⁶²Ni in the p3/2–f5/2–p1/2–g9/2 shell model with a Gaussian force, spin 0

⁶²Ni is modelled as six neutrons outside an inert ⁵⁶Ni core, in the finite basis of the orbits 1p3/2, 0f5/2, 1p1/2 and 0g9/2 at ε = 0, 0.8, 1.1 and 3.5 MeV. They interact only through the force v exp(−r₁₂²/b²), for oscillator orbitals of length b, with v = −24 MeV in spin singlets and −6 MeV in triplets. Bound E, the lowest of the 146 levels with spin I = 0 and either parity.

Bounds are rounded outwards (lower ones down, upper ones up). Gaps come from the printed numbers.

Some diagonal elements of the interaction V, in MeV:
p3/2–p3/2, J = 0, 2: −1.55, −0.61
p3/2–f5/2, J = 1…4: −0.30, −0.35, −0.23, −0.78
p3/2–p1/2, J = 1, 2: −0.22, −1.01
f5/2–f5/2, J = 0, 2, 4: −1.44, −0.64, −0.32
f5/2–p1/2, J = 2, 3: −0.69, −0.25
p1/2–p1/2, J = 0: −0.88
Between J = 0 pairs in p3/2, f5/2, p1/2, g9/2, V ≈ [−1.55, −0.44, −0.94, −0.57; −0.44, −1.44, −0.35, −0.92; −0.94, −0.35, −0.88, −0.36; −0.57, −0.92, −0.36, −1.52].

Average over all determinants of (p3/2)⁴ (f5/2)². Pair counts times means of the unrounded V are 6·(−0.7676) for p3/2–p3/2, 8·(−0.4681) for p3/2–f5/2 and 1·(−0.5026) for f5/2–f5/2. With Σε = 1.6, this centroid, taken without regard to spin, is −7.25.

H is the sum over 15 pairs of V + (ε₁ + ε₂)/5, whose lowest eigenvalues are at least −2.741 (J = 0⁺), −1.558 (J = 2⁺), −1.055 (J = 0⁺) and −0.704 (J = 4⁺). So E ≥ 15·(−2.741) ≥ −41.12. By Yang's bound one pair state holds at most 6·18/(2·22) = 27/11 pairs, so filling the multiplets gives E ≥ (27/11)·(−2.741) + (135/11)·(−1.558) + (3/11)·(−1.055) ≥ −26.14.

Minimizing ⟨H⟩ over two-body density matrices that obey necessary conditions gives a lower bound. Coupled to good angular momentum, the matrix has 65 entries, with ⟨I²⟩ = 0. D, Q and G require ⟨O†O⟩ ≥ 0 for O = aa, a†a† and a†a, and T1 and T2 require ⟨O†O + OO†⟩ ≥ 0 for a†a†a† and a†a†a, in blocks labelled by the rank and parity of O. Where a row's optimum clearly violates a block not yet imposed, one is named.
conditions | blocks, largest size | E ≥ | gap | violated eigenvalue | time
D | 13, 6 | −32.470 | 950% | G(1⁺): −2.7 | 30 ms
DQ | 26, 6 | −31.636 | 915% | G(1⁺): −2.0 | 50 ms
DG | 29, 9 | −9.810 | 6.6% | Q(0⁺): −0.12 | 90 ms
DQG | 42, 9 | −9.776 | 5.2% | T2(5/2⁻): −0.039 | 0.1 s
+T1 | 63, 16 | −9.770 | 4.9% | T2(5/2⁻): −0.023 | 0.3 s
+T2 | 88, 50 | −9.666 | 0.58% | – | 2 s
From above, seniority 0 (15 states, 7 ms) gives −9.626 and diagonalization in the better parity sector (3,103 states, 80 ms) gives −9.652. So −9.666 ≤ E ≤ −9.652 MeV, with the lower bound from the +T2 row, whose own certificate isn't printed. Gaps to that upper bound are shares of 2.402 MeV, the trial state's gain below the centroid.

In the trial state, the DQG certificate's squares make up its gap of 0.124 MeV (D 49%, G 47%, Q 4%). Of its 16 G blocks, these matter most. Listed, from unrounded values, are the lowest eigenvalue at the DQ optimum, the MeV lost if the block is dropped, its squares' value in the trial state, and the main transitions in its leading square (where that is well determined).
block | eigenvalue | loss | value | transitions
(1⁺) | −2.00 | 4.4 | 0.01 | –
(2⁺) | −2.00 | 0.11 | 0.02 | 54% f5/2→p3/2, 17% f5/2→p1/2, 17% p1/2→p3/2
(3⁺) | −2.00 | 0.10 | 0.01 | 95% g9/2→g9/2
(3⁻) | −0.38 | 0.041 | 0.01 | 66% g9/2→p3/2, 31% g9/2→f5/2
(2⁻) | −0.58 | 0.030 | 0.01 | 97% g9/2→f5/2
(4⁻) | −0.38 | 0.019 | 0.01 | 42% g9/2→f5/2, 29% g9/2→p1/2, 26% g9/2→p3/2
(5⁻) | −0.38 | 0.0053 | 0.002 | 73% g9/2→f5/2, 12% g9/2→p1/2, 11% g9/2→p3/2

The orbits' occupations (uncertified), and the number of pairs in the fullest J = 0 state:
optimum | p3/2 | f5/2 | p1/2 | g9/2 | pairs
DQ | 2.00 | 1.91 | 1.00 | 1.09 | 11.29
DQG | 3.51 | 1.35 | 1.03 | 0.11 | 1.56
+T1 | 3.53 | 1.30 | 1.06 | 0.11 | 1.55
+T2 | 3.61 | 1.13 | 1.18 | 0.08 | 1.50
seniority 0 | 3.64 | 1.05 | 1.24 | 0.07 | 1.49
diagonalization | 3.63 | 1.10 | 1.20 | 0.07 | 1.50

With ⟨H⟩ ≤ −9.65 added, the last rung proves that the lowest state has, on average, 3.47 to 3.74 nucleons in p3/2, 0.84 to 1.42 in f5/2, 0.94 to 1.41 in p1/2 and 0.04 to 0.13 in g9/2. So f5/2 holds at least 0.58 fewer than the 2 of simple filling.